A one-dimensional atom A₂BC with contact forces

The real line holds two bosons A of mass 1 and charge −1, one particle B of mass 5 and charge −1 and a fixed centre C of charge 6. H = Σpᵢ²/2mᵢ + Σgᵢⱼδ(xᵢ − xⱼ) over six pairs (ħ = 1), with the charges' products g(AA) = 1, g(AB) = 1, g(AC) = −6 and g(BC) = −6. Is A₂BC stable, and where is the bottom E of its spectrum?

Decimal bounds, including those on the margin of stability, are rounded outwards (lower ones down, upper ones up). Percentages come from the printed bounds.

A pair of reduced mass μ has the cusp exp(−κ|x|), with κ = −μg: κ(AA) = −1 × 1/2 = −1/2, κ(AB) = −1 × 5/6 = −5/6, κ(AC) = 6 × 1 = 6 and κ(BC) = 6 × 5 = 30. So AC is bound at −½ × 6 × 6 = −18 and BC is bound at −½ × 30 × 6 = −90.

Share each particle's kinetic energy equally among its attractive pairs (one for A, one for B), which then have reduced masses μ(AC) = 1 and μ(BC) = 5. Dropping the AA and AB repulsion leaves E ≥ −Σμg²/2 = −126.

Barta: E is at least the least Hψ/ψ of any positive ψ. The product ψ of the six cusps cancels every δ, and decays in each gap at the rate a = Σκ of the pairs spanning it. With vᵢ = −∂ᵢ ln ψ/mᵢ, the six orderings up to reflection have
ordering | a | v | Hψ/ψ = −Σ½mv² | probability, rounded to sum to 1
AABC | 14/3, 31/3, 42 | −14/3, −17/3, −19/3, 0 | −98/9 − 289/18 − 1805/18 = −1145/9 | 0.1679
AACB | 14/3, 31/3, 85/3 | −14/3, −17/3, 0, 17/3 | −98/9 − 289/18 − 1445/18 = −965/9 | 0.2490
ABAC | 14/3, 104/3, 42 | −14/3, −6, −22/3, 0 | −98/9 − 90 − 242/9 = −1150/9 | 0.0501
ABCA | 14/3, 104/3, 14/3 | −14/3, −6, 0, 14/3 | −98/9 − 90 − 98/9 = −1006/9 | 0.4506
ACAB | 14/3, 104/3, 85/3 | −14/3, 0, 19/3, 17/3 | −98/9 − 361/18 − 1445/18 = −1001/9 | 0.0742
BAAC | 85/3, 104/3, 42 | −17/3, −19/3, −22/3, 0 | −1445/18 − 361/18 − 242/9 = −1145/9 | 0.0082
The least value, in ABAC, proves E ≥ −1150/9 ≥ −127.7778. The probabilities go as 1/Πa, and averaging with their unrounded values gives E ≤ −114.1246.

The v need not be a gradient. Squaring ∂ᵢ + mᵢvᵢ proves E ≥ −max Σ½mv² whenever the separation speeds of two neighbours, before and after their exchange, add up to at least −2g: −2 for AA, −2 for AB, 12 for AC and 12 for BC. The centre C keeps v = 0. The optimum rounds to this, with v reversed and negated in mirror images.
ordering | v | Σ½mv²
AABC | −4.28, −5.28, −6.04, 0 | 114.3024
AACB | −4.52, −5.52, 0, 5.96 | 114.2544
ABAC | −4.39, −5.69, −6.93, 0 | 114.58875
ABCA | −4.78, −6, 0, 5.07 | 114.27665
ACAB | −4.96, 0, 6.48, 5.7 | 114.521
BAAC | −5.34, −6.04, −7.04, 0 | 114.3106
In ABCA, for instance, AB has −1.22 − 0.78 = −2 with BACA, BC has 6 + 6 = 12 with ACBA and CA has 5.07 + 6.93 = 12 with ABAC. Hence E ≥ −114.58875.

For an upper bound, let the rate in a gap depend freely on the two groups that it separates: a = 4.8 for A–ABC, 28.8 for B–A₂C, 41.3 for C–A₂B, 10.3 for A₂–BC and 34.8 for AB–AC.
ordering | probability, rounded to sum to 1 | v | Σ½mv² | contacts Σga
AABC | 0.1739 | −4.8, −5.5, −6.2, 0 | 122.7 | 4.8 + 10.3 − 247.8 = −232.7
AACB | 0.2494 | −4.8, −5.5, 0, 5.76 | 109.6 | 4.8 − 61.8 − 172.8 = −229.8
ABAC | 0.0515 | −4.8, −6, −6.5, 0 | 122.6 | 4.8 + 34.8 − 247.8 = −208.2
ABCA | 0.4428 | −4.8, −6, 0, 4.8 | 113.0 | 4.8 − 208.8 − 28.8 = −232.8
ACAB | 0.0738 | −4.8, 0, 6, 5.76 | 112.5 | −28.8 − 208.8 + 28.8 = −208.8
BAAC | 0.0086 | −5.76, −6, −6.5, 0 | 122.1 | 28.8 + 34.8 − 247.8 = −184.2
The unrounded entries give E ≤ −114.1835, and sums of 3, 8 and 24 such functions, with identical particles told apart and then symmetrized, give −114.2007, −114.2356 and −114.2422 (0.70 s).

Against E ≤ −114.2422, relative gaps are 10% for shared kinetic energy, 12% for Barta and 0.060% for the unrounded v, whose bound is −114.3108 (9 ms). Dropping the AA repulsion lowers that to −116.723. Dropping the AB repulsion lowers that to −123.185. Uncertified, the optimum's multipliers (and the trial state) give probability 0.428 (0.438) to ABCA, 0.250 (0.248) to AACB and 0.187 (0.180) to AABC, the trial state's three likeliest orderings, while ⟨δ⟩ is 2.23 (2.29) for AA, 4.08 (4.12) for AB, 5.04 (5.04) for AC and 29.76 (29.77) for BC.

The same bound on the fragments gives thresholds of at least −103.3588 for A + ABC, −90 for A₂ + BC, at least −33.1877 for B + A₂C, −18 for AB + AC and 0 for C + A₂B. So A₂BC is stable, by at least 10.8834, or about 9.5% of |E|.